N-representability conditions along a potential curve: starting from the π electrons of the molecule C=C(F)N=N

We compare three geometries.
A. The molecule C₂H₃FN₂ (SMILES C=C(F)N=N, with its heavy atoms numbered from the left). Bond lengths in Å: C1–C2 1.33; N4–N5 1.22.
B. The molecule C₂H₃FN₂, with its C2–N4 bond stretched from 1.38 to 1.90 Å. Bond lengths in Å: C1–C2 1.33; N4–N5 1.22.
C. The molecule C₂H₃FN₂, with its C2–N4 bond stretched from 1.38 to 2.70 Å. Bond lengths in Å: C1–C2 1.33; N4–N5 1.22.

We keep 6 electrons in 5 localized RHF/6-31G orbitals, and freeze the other 32. Filled in the mean field: 1 = p(F), 2 = π(N4–N5), 3 = π(C1–C2). Empty: 4 = π*(N4–N5), 5 = π*(C1–C2).

H = Σ h_pq E_pq + ½ Σ (pq|rs)(E_pq E_rs − δ_qr E_ps), where E_pq = a_p†a_q + b_p†b_q, and a and b annihilate up and down electrons. Our bounds are for this finite model, defined by these rounded integrals, with h_pq = h_qp, (pq|rs) = (qp|rs) = (rs|pq) and all others zero. Repulsion integrals under 10 were replaced by their mean field. All energies are in millihartree. H leaves out the nuclear repulsion and the frozen electrons' energy, which change with the geometry, so only the gaps can be compared between geometries. Each integral is given at A/B/C.
h11 = −2536/−2458/−2353, h22 = −1935/−1793/−1684, h33 = −1934/−1811/−1680, h44 = −1600/−1481/−1372, h55 = −1614/−1544/−1435, h12 = −9/−2/0, h13 = −85/−83/−80, h14 = −20/0/0, h15 = −70/−70/−70, h23 = −89/−25/−5, h24 = −110/−85/−25, h25 = 15/4/0, h34 = 3/−13/0, h35 = 233/192/167, h45 = 20/35/8
(11|11) = 885/886/884, (11|22) = 205/173/138, (11|33) = 278/275/271, (11|44) = 209/174/140, (11|55) = 299/305/310, (22|22) = 513/522/528, (22|33) = 239/187/144, (22|44) = 531/542/546, (22|55) = 237/190/148, (33|33) = 452/457/458, (33|44) = 250/192/148, (33|55) = 461/467/466, (44|44) = 571/585/587, (44|55) = 248/196/153, (55|55) = 493/498/499
(15|15) = 21/23/24, (23|23) = 10/0/0, (24|24) = 172/180/182, (25|25) = 13/0/0, (34|34) = 20/0/0, (35|35) = 137/142/141, (45|45) = 12/0/0
(11|14) = 20/0/0, (11|15) = 99/103/105, (11|24) = 11/11/0, (11|25) = −10/0/0, (11|34) = −18/0/0, (11|35) = −62/−63/−63, (11|45) = 21/0/0, (22|23) = 12/0/0, (22|24) = 0/0/−12, (22|25) = 45/19/0, (22|34) = 53/23/0, (22|35) = −46/−33/−20, (33|15) = −24/−27/−28, (33|24) = 44/31/19, (33|25) = −30/−12/0, (33|34) = −42/−21/0, (33|35) = −18/0/0, (33|45) = 15/0/0, (44|23) = 13/0/0, (44|24) = 0/0/15, (44|25) = 48/21/0, (44|34) = 57/25/0, (44|35) = −48/−34/−21, (55|15) = −24/−25/−25, (55|24) = 42/31/19, (55|25) = −34/−13/0, (55|34) = −45/−22/0, (55|35) = 0/0/−18, (55|45) = 13/0/0
(13|35) = −19/−20/−20, (23|24) = 32/12/0, (23|35) = −21/0/0, (24|45) = 31/12/0, (25|34) = 14/0/0, (35|45) = −28/−12/0

We want one set of conditions that bounds the energy E of the lowest singlet well at all three geometries. Which are needed where? The variational 2-RDM (two-electron reduced density matrix) lower bound, or bootstrap, is a semidefinite program. Its unknowns are the one- and two-body moments (expectation values), and it minimizes ⟨H⟩ under conditions that the true state meets. The moments that it finds, the minimizer, need not be those of any state. They can be taken real, and averaged over spin rotations. We start with the sum rules ⟨N⟩ = 6, ⟨E_pq N⟩ = 6⟨E_pq⟩ and ⟨S²⟩ = 0, and with ⟨O†O⟩ ≥ 0 for every O that removes two electrons (the P condition), adds two (Q) or moves one (G). At each step we try further conditions, going on to larger ones, up to a limit, if none gains much. We shortlist them by their results, and from that list keep the cheapest that lowers the largest gap at least three quarters as much as the best.

For orbital 1, say, α1 = a1†a1, β1 = b1†b1, α1′ = 1 − α1, n1 = E11, m1 = 2 − n1, and z1 projects on zero occupation. Numbers are computed in floating point unless they are called proved. Proved bounds are rounded outwards. Unproved energies and gains can be off by 1 in their last digit, as we round them so that they add up. Working uses the printed numbers, an expectation value given without working uses the unrounded moments, and a 0 may be a small number rounded.

The upper bounds come from trial states. Their main configurations are given as the number of electrons in each orbital, with their weights rounded down.
At A, the lowest singlet eigenvector is at −8160.187, with 22200 90.7%, 20220 4.5%, 22002 3.6%, 21111 0.35%, 20022 0.17%, 20211 0.12%.
At B, the lowest singlet eigenvector is at −7792.722, with 22200 90.3%, 20220 5.2%, 22002 4.0%, 20022 0.23%, 12102 0.06%, 22110 0.02%.
At C, the lowest singlet eigenvector is at −7426.316, with 22200 90.2%, 20220 5.3%, 22002 4.0%, 20022 0.23%, 12102 0.06%, 22101 0.02%.

Step 1. P, Q and G leave gaps of 2.140, 0.124 and 0.012.

We look at A. We show a few of the moments, rounded, in units of 10⁻⁴. We mostly pick ones that differ a lot from the trial state's, or that a test below depends on.
moment | meaning | trial state | minimizer
z3 | π(C1–C2) empty | 397 | 421
m2m3 | holes in π(N4–N5) times holes in π(C1–C2) | 127 | 497
m3n4 | holes in π(C1–C2) times electrons in π*(N4–N5) | 153 | 533
n4n5 | electrons in π*(N4–N5) times electrons in π*(C1–C2) | 136 | 505
E43² | a pair from π(C1–C2) to π*(N4–N5) | −203 | −764
E52E43 | electrons from π(N4–N5) to π*(C1–C2) and from π(C1–C2) to π*(N4–N5) | −1091 | −1455
E53E32 | electrons from π(C1–C2) to π*(C1–C2) and from π(N4–N5) to π(C1–C2) | −14 | 26
Against the trial state, the minimizer changes the terms of H that move no electrons by +2.57. Among the others, it saves most on moving a pair from π(C1–C2) to π*(N4–N5) (−1.12), then two electrons from π(N4–N5) and π(C1–C2) to π*(N4–N5) and π*(C1–C2) (−1.02), then a pair from π(C1–C2) to π*(C1–C2) (−0.96).
With K = n4 + n5 electrons excited, ⟨K(K − 1)⟩/⟨K⟩ would be 1 for double excitations alone. It is 1.08 in the trial state and 1.49 in the minimizer, whose excitations come in larger bunches.

To find the numbered tests, we scan thousands of simple inequalities at the minimizer, and pick a few that it breaks, favouring short ones with a large estimated gain.

Erdahl's T2 condition is ⟨O†O + OO†⟩ ≥ 0 for any sum O of products of a creator followed by two annihilators. The three-body terms cancel.
(1) This tests the amplitude for moving two electrons from π(C1–C2) and π*(N4–N5) to π(N4–N5) and π*(C1–C2) with the T2 operators u = b3†a3a5, v = b3†a2a3 and w = b2†a3a4, writing (u,v) for ⟨u†v + vu†⟩.
(u,u) = ⟨α3β3′α5 + α3′β3α5′⟩ = ⟨α3′ − α3′β3′ − α3′α5 + β3′α5⟩ = 440 − 421 − 422 + 424 = 21
(v,v) = ⟨α2α3β3′ + α2′α3′β3⟩ = ⟨β3′ + α2′α3′ − α2′β3′ − α3′β3′⟩ = 440 + 119 − 130 − 421 = 8
(w,w) = ⟨β2′α3α4 + β2α3′α4′⟩ = ⟨α3′ − β2′α3′ + β2′α4 − α3′α4⟩ = 440 − 130 + 504 − 136 = 678
(u,v) = ⟨a5†a2α3′ − a5†a2β3′⟩ = 4 − (−4) = 8
(u,w) = ⟨−a5†b2†b3a4⟩ = 178
(v,w) = ⟨a4†b3†b2a2⟩ = −18
For O = 5u − 2v − w, (O,O) = 25(21) + 4(8) + 678 − 20(8) − 10(178) + 4(−18) = −777, which is impossible. The trial state gives 235. Mixing in 777/1012 ≈ 77% of the trial state would repair it, so alone it can close at most that much of the gap.

We look at B. The unit is now 10⁻⁵.
moment | meaning | trial state | minimizer
m3n4 | holes in π(C1–C2) times electrons in π*(N4–N5) | 1021 | 6260
n4n5 | electrons in π*(N4–N5) times electrons in π*(C1–C2) | 992 | 6216
E43 | an electron from π(C1–C2) to π*(N4–N5) | −1863 | −1781
E52 | an electron from π(N4–N5) to π*(C1–C2) | 904 | 855
E43n4 | an electron from π(C1–C2) to π*(N4–N5), times electrons in π*(N4–N5) | 50 | −114
Against the trial state, the minimizer changes the terms of H that move no electrons by +0.435. Among the others, it saves most on moving an electron from π(C1–C2) to π*(N4–N5) (−0.281), then an electron from π(N4–N5) to π*(C1–C2) (−0.178), then a pair from π(C1–C2) to π*(C1–C2) (−0.095).
⟨K(K − 1)⟩/⟨K⟩ is 1.62, against 1.10 in the trial state.

T1 is like T2, but for products of three annihilators.
(2) This tests the amplitude for moving an electron from π(C1–C2) to π*(N4–N5) with the T1 operators u = a2a3b4, v = a2a4b4 and w = b2a3a4.
(u,u) = ⟨α2α3β4 + α2′α3′β4′⟩ = ⟨β4 + α2′α3′ − α2′β4 − α3′β4⟩ = 5523 + 1534 − 5480 − 1558 = 19
(v,v) = ⟨α2α4β4 + α2′α4′β4′⟩ = ⟨α2′ − α2′α4 − α2′β4 + α4β4⟩ = 5499 − 5484 − 5480 + 5488 = 23
(w,w) = ⟨β2α3α4 + β2′α3′α4′⟩ = ⟨α4 + β2′α3′ − β2′α4 − α3′α4⟩ = 5523 + 1542 − 5480 − 1571 = 14
(u,v) = ⟨−a4†a3α2′ + a4†a3β4⟩ = −29 + (−57) = −86
(u,w) = ⟨−a2†b4†b2a4⟩ = −5
(v,w) = ⟨a2†b4†b2a3⟩ = −46
For O = u + v + w, (O,O) = 19 + 23 + 14 + 2(−86) + 2(−5) + 2(−46) = −218, which is impossible. The trial state gives 31.

T2′ extends T2 by letting each of its two squares add its own single annihilators, on any of the same orbitals, to O. Braces limit O to some orbitals. Three sets in braces give the orbitals for each of O's three factors. Doublet or quartet limits O to that spin. We can ask that a few orbitals have a positive reduced density matrix, with only the electron numbers and spins that the other orbitals can complete. Its higher moments are new unknowns, shared with any other condition on those orbitals.
A condition's cost is its number of Lagrange multipliers: one for an equation or inequality, and r(r + 1)/2 for each spin block with r rows, which makes 1000 for P, Q and G. Its gain is the rise in the bound when we add it and solve again.
To search for good orbitals for a type of condition, we estimate the gains of many choices at one geometry, solve with up to three of the most promising, and list the best at that geometry. Other candidates may just take the orbitals of a numbered test. In all we solve with 16 conditions, and list 8.
condition | cost | gain at A | gain at B | gain at C | largest gap
(1) alone | 1 | 0.475 | 0.000 | 0.000 | 1.665
(2) with any coefficients | 6 | 0.000 | 0.058 | 0.000 | 2.140
T1 on {2,3,4} | 37 | 0.332 | 0.065 | 0.001 | 1.808
density matrix of {2,3,4} | 91 | 0.949 | 0.092 | 0.009 | 1.191
T2 on {2,3}†{3}{2,4,5} | 99 | 0.638 | 0.011 | 0.000 | 1.502
doublet T2 on {2,4}†{2,4}{3,5} | 136 | 0.857 | 0.000 | 0.000 | 1.283
T2′ on {2,3,5}†{2}{2,4} | 159 | 0.509 | 0.036 | 0.000 | 1.631
T1 on {3,5}{2,3,4}{2,4,5} | 181 | 1.811 | 0.082 | 0.000 | 0.329
We keep T1 on {3,5}{2,3,4}{2,4,5}, and the gaps become 0.329, 0.042 and 0.012.

Step 2. The largest gap is at A.
moment | meaning | trial state | minimizer
m1 | holes in p(F) | 101 | 153
m2m3 | holes in π(N4–N5) times holes in π(C1–C2) | 1271 | 1386
n4n5 | electrons in π*(N4–N5) times electrons in π*(C1–C2) | 1362 | 1547
E43² | a pair from π(C1–C2) to π*(N4–N5) | −2025 | −3143
E32E54 | electrons from π(N4–N5) to π(C1–C2) and from π*(N4–N5) to π*(C1–C2) | −514 | −595

(3) This tests the amplitude for moving two electrons from π(N4–N5) and π*(N4–N5) to π(C1–C2) and π*(C1–C2) with the T2 operators u = b2†a2a5, v = b3†a2a4 and w = b4†a4a5.
(u,u) = ⟨α2β2′α5 + α2′β2α5′⟩ = ⟨α2′ − α2′β2′ − α2′α5 + β2′α5⟩ = 5126 − 4865 − 509 + 354 = 106
(v,v) = ⟨α2β3′α4 + α2′β3α4′⟩ = ⟨α2′ − α2′β3′ − α2′α4 + β3′α4⟩ = 5126 − 427 − 4900 + 339 = 138
(w,w) = ⟨α4β4′α5 + α4′β4α5′⟩ = ⟨β4 − α4β4 + α4α5 − β4α5⟩ = 5144 − 4819 + 283 − 490 = 118
(u,v) = ⟨−a5†b3†b2a4⟩ = 128
(u,w) = ⟨−a2†b4†b2a4⟩ = 55
(v,w) = ⟨a5†b3†b4a2⟩ = 41
For O = 5u − 4v − w, (O,O) = 25(106) + 16(138) + 118 − 40(128) − 10(55) + 8(41) = −366, which is impossible. The trial state gives 132. So alone it can close at most 366/498 ≈ 73% of the gap.

(4) This tests the amplitude for moving two electrons from π(N4–N5) and π*(N4–N5) to π(C1–C2) and π*(C1–C2) with the T1 operators u = a2a4b4, v = a3a4b5 and w = a2b2a4.
(u,u) = ⟨α2α4β4 + α2′α4′β4′⟩ = ⟨α2′ − α2′α4 − α2′β4 + α4β4⟩ = 5126 − 4900 − 4955 + 4819 = 90
(v,v) = ⟨α3α4β5 + α3′α4′β5′⟩ = ⟨α3′ − α3′α4 − α3′β5 + α4β5⟩ = 4323 − 504 − 4139 + 490 = 170
(w,w) = ⟨α2β2α4 + α2′β2′α4′⟩ = ⟨α4 + α2′β2′ − α2′α4 − β2′α4⟩ = 5144 + 4865 − 4900 − 4955 = 154
(u,v) = ⟨a3†b5†b4a2⟩ = −128
(u,w) = ⟨b4†b2α2′ − b4†b2α4⟩ = −27 − (−10) = −17
(v,w) = ⟨−a3†b5†b2a2⟩ = −19
For O = 4u + 3v + w, (O,O) = 16(90) + 9(170) + 154 + 24(−128) + 8(−17) + 6(−19) = −198, which is impossible. The trial state gives 239.

We solve with 17 conditions, and list 9.
condition | cost | gain at A | gain at B | gain at C | largest gap
(3) alone | 1 | 0.019 | 0.000 | 0.000 | 0.310
(3) with any coefficients | 6 | 0.019 | 0.000 | 0.000 | 0.310
T1 on {2,3,4} | 37 | 0.023 | 0.002 | 0.001 | 0.306
T1 on {2,3}{2,4}{4,5} | 88 | 0.068 | 0.011 | 0.001 | 0.261
density matrix of {2,4,5} | 91 | 0.063 | 0.016 | 0.010 | 0.266
T1 on {2,3,4,5} | 220 | 0.194 | 0.021 | 0.002 | 0.135
T2 on {2,3,5}†{2,4}{4,5} | 276 | 0.056 | 0.007 | 0.001 | 0.273
doublet T2 on {2,3,4,5}†{2,4}{2,5} | 406 | 0.004 | 0.002 | 0.000 | 0.325
T1 on {1,4}{2,4,5}{1,2,3,5} | 480 | 0.124 | 0.017 | 0.001 | 0.205
We keep T1 on {2,3,4,5}, and the gaps become 0.135, 0.021 and 0.010.

The non-parallelity error, the largest gap less the smallest, has gone from 2.128 to 0.125. For comparison, P, Q and G would leave 0.051, 0.006 and 0.010 with all of T1 at a cost of 875, or 0.000, 0.000 and 0.000 with all of T2′ at a cost of 10455.

For the conditions that we kept, the Lagrange multipliers write H as a constant plus terms with nonnegative expectation values (a sum-of-squares certificate, too long to print). Rounding them and the trial states, checking in exact arithmetic and rounding the result outwards proves −8160.323 ≤ E(A) ≤ −8160.187, −7792.743 ≤ E(B) ≤ −7792.722 and −7426.326 ≤ E(C) ≤ −7426.315.
Evaluating the certificate in the trial state shows where the remaining gap at A is, rounded so as to add up: 0.014 in P, 0.024 in Q, 0.064 in G, 0.007 in T1 on {3,5}{2,3,4}{2,4,5} and 0.026 in T1 on {2,3,4,5}.